Charge transfer with four strictly correlated electrons on 9 sites of a triangular lattice

A finite lattice model has four electrons, at most one per site. Along two unit vectors at 60°, the sites are A (3,0), B (0,2), C (6,0), D (5,1), E (6,1), F (7,1), G (8,1), H (5,2), J (6,2):

      A     C
           D E F G
  B         H J

The screened pair energy 200 exp(−r/5)/r is rounded to w = 164, 82, 67, 45, 37, 29, 27, 19, 17, 15, 13, 12, 10, 8, 6 at squared distances r² = 1, 3, 4, 7, 9, 12, 13, 19, 21, 25, 28, 31, 36, 43, 57. For 0 ≤ x ≤ 0.9 the mean occupations are ρ = A x, B 0.6, C 0.6, D 0.9 − x, E 0.5, F 0.2, G 0.2, H 0.6, J 0.4. A plan is a mixture of configurations (lists of occupied sites) with these means, and V(x) is the least mean repulsion of any plan.

The pair energies are
   B  C   D   E   F   G   H   J
A 45 37  45  27  17  12  29  19
B    13  17  12   8   6  15  10
C       164 164  82  45  82  67
D           164  67  37 164  82
E               164  67 164 164
F                   164  82 164
G                        45  82
H                           164

Lower bounds. For a potential u on the sites, let c be the least of repulsion minus summed u over the 126 configurations. Averaging over a plan gives V(x) ≥ c + Σ u_i ρ_i(x), a line of slope u_A − u_D. Each u below is optimal at the stated x, and a configuration that attains c is in brackets.
1. At x = 0, u = (51, 0, 288, 374, 384, 201, 97, 332, 245) has c = 352 − 906 = −554 (ADEG) and Σuρ = 1058.2 − 323x, so V ≥ 504.2 − 323x.
2. At x = 0.9, u = (48, 0, 201, 210, 287, 123, 44, 195, 180) has c = 298 − 536 = −238 (ABCE) and Σuρ = 675.5 − 162x, so V ≥ 437.5 − 162x.
3. Lines 1 and 2 cross at x ≈ 0.41, where u = (51, 0, 209, 284, 305, 133, 52, 276, 200) has c = 292 − 632 = −340 (ABEH) and Σuρ = 816.1 − 233x, so V ≥ 476.1 − 233x.
4. Lines 1 and 3 cross at x ≈ 0.31, where u = (51, 0, 265, 340, 361, 189, 108, 332, 256) has c = 329 − 837 = −508 (ACFH) and Σuρ = 1006.5 − 289x, so V ≥ 498.5 − 289x.
5. Lines 2 and 3 cross at x ≈ 0.54, where u = (48, 0, 206, 225, 302, 133, 52, 218, 198) has c = 292 − 568 = −276 (ABEH) and Σuρ = 724.1 − 177x, so V ≥ 448.1 − 177x.
6. Lines 1 and 4 cross at x ≈ 0.17, where u = (51, 0, 288, 363, 384, 212, 108, 332, 256) has c = 329 − 883 = −554 (ACFH) and Σuρ = 1057.1 − 312x, so V ≥ 503.1 − 312x.
7. Lines 2 and 5 cross at x ≈ 0.71, where u = (48, 0, 201, 218, 295, 131, 52, 211, 196) has c = 292 − 554 = −262 (ABEH) and Σuρ = 705.9 − 170x, so V ≥ 443.9 − 170x.

Upper bounds. At both ends, and wherever the highest line changes, a plan attains it:
x = 0: 0.3 BDEJ + 0.2 CDFH + 0.2 CDGH + 0.1 BCDJ + 0.1 BCEH + 0.1 BDEH costs 0.3·449 + 0.2·641 + 0.2·537 + 0.1·353 + 0.1·450 + 0.1·536 = 504.2.
Lines 1 and 6, x = 1.1/11 = 0.1: 0.3 BDEJ + 0.2 BCEH + 0.2 CDGH + 0.1 ADFH + 0.1 BCDJ + 0.1 CDFH costs 0.3·449 + 0.2·450 + 0.2·537 + 0.1·404 + 0.1·353 + 0.1·641 = 471.9.
Lines 6 and 4, x = 4.6/23 = 0.2: 0.3 BDEJ + 0.2 BCEH + 0.2 CDGH + 0.1 ACFH + 0.1 ADFH + 0.1 BCDJ costs 0.3·449 + 0.2·450 + 0.2·537 + 0.1·329 + 0.1·404 + 0.1·353 = 440.7.
Lines 4 and 3, x = 22.4/56 = 0.4: 0.3 BCDJ + 0.2 AEGH + 0.2 BCEH + 0.1 ACFH + 0.1 ADFH + 0.1 BDEJ costs 0.3·353 + 0.2·344 + 0.2·450 + 0.1·329 + 0.1·404 + 0.1·449 = 382.9.
Lines 3 and 5, x = 28/56 = 0.5: 0.3 BCDJ + 0.2 ACFH + 0.2 AEGH + 0.1 ABEH + 0.1 BCEH + 0.1 BDEJ costs 0.3·353 + 0.2·329 + 0.2·344 + 0.1·292 + 0.1·450 + 0.1·449 = 359.6.
Lines 5 and 7, x = 4.2/7 = 0.6: 0.3 BCDJ + 0.2 ABEH + 0.2 ACFH + 0.2 AEGH + 0.1 BCEJ costs 0.3·353 + 0.2·292 + 0.2·329 + 0.2·344 + 0.1·430 = 341.9.
Lines 7 and 2, x = 6.4/8 = 0.8: 0.2 ABEH + 0.2 ABEJ + 0.2 ACFH + 0.2 ACGH + 0.1 BCDJ + 0.1 BCEJ costs 0.2·292 + 0.2·277 + 0.2·329 + 0.2·250 + 0.1·353 + 0.1·430 = 307.9.
x = 0.9: 0.2 ABEH + 0.2 ABEJ + 0.2 ACFH + 0.2 ACGH + 0.1 ABCJ + 0.1 BCEJ costs 0.2·292 + 0.2·277 + 0.2·329 + 0.2·250 + 0.1·191 + 0.1·430 = 291.7.
Mixing neighbouring plans attains it in between, so V is exact throughout. Its greatest sag below its end-to-end chord is 26.86, and relative to that the largest gap was 34% with 2 lines, 18% with 3, 9.1% with 4 and 2.8% with 5 or 6.

At a kink two potentials are optimal, so their difference stops a combination of counts n from fluctuating:
x | slope | in every optimal plan
0.1 | −323 → −312 | n(FGJ) − n(D) = 0
0.2 | −312 → −289 | n(CDEF) = 2
0.4 | −289 → −233 | n(AB) = 1
0.5 | −233 → −177 | 3n(BFG) + n(J) − 55n(H) − 56n(D) = −52, and also n(DH) = 1
0.6 | −177 → −170 | 7n(ABG) + 5n(FJ) + 2n(C) = 14, and also n(ABCG) = 2
0.8 | −170 → −162 | n(ABC) − n(HJ) = 1
For any bias b between −289 and −233, V(x) − bx is least at x = 0.4.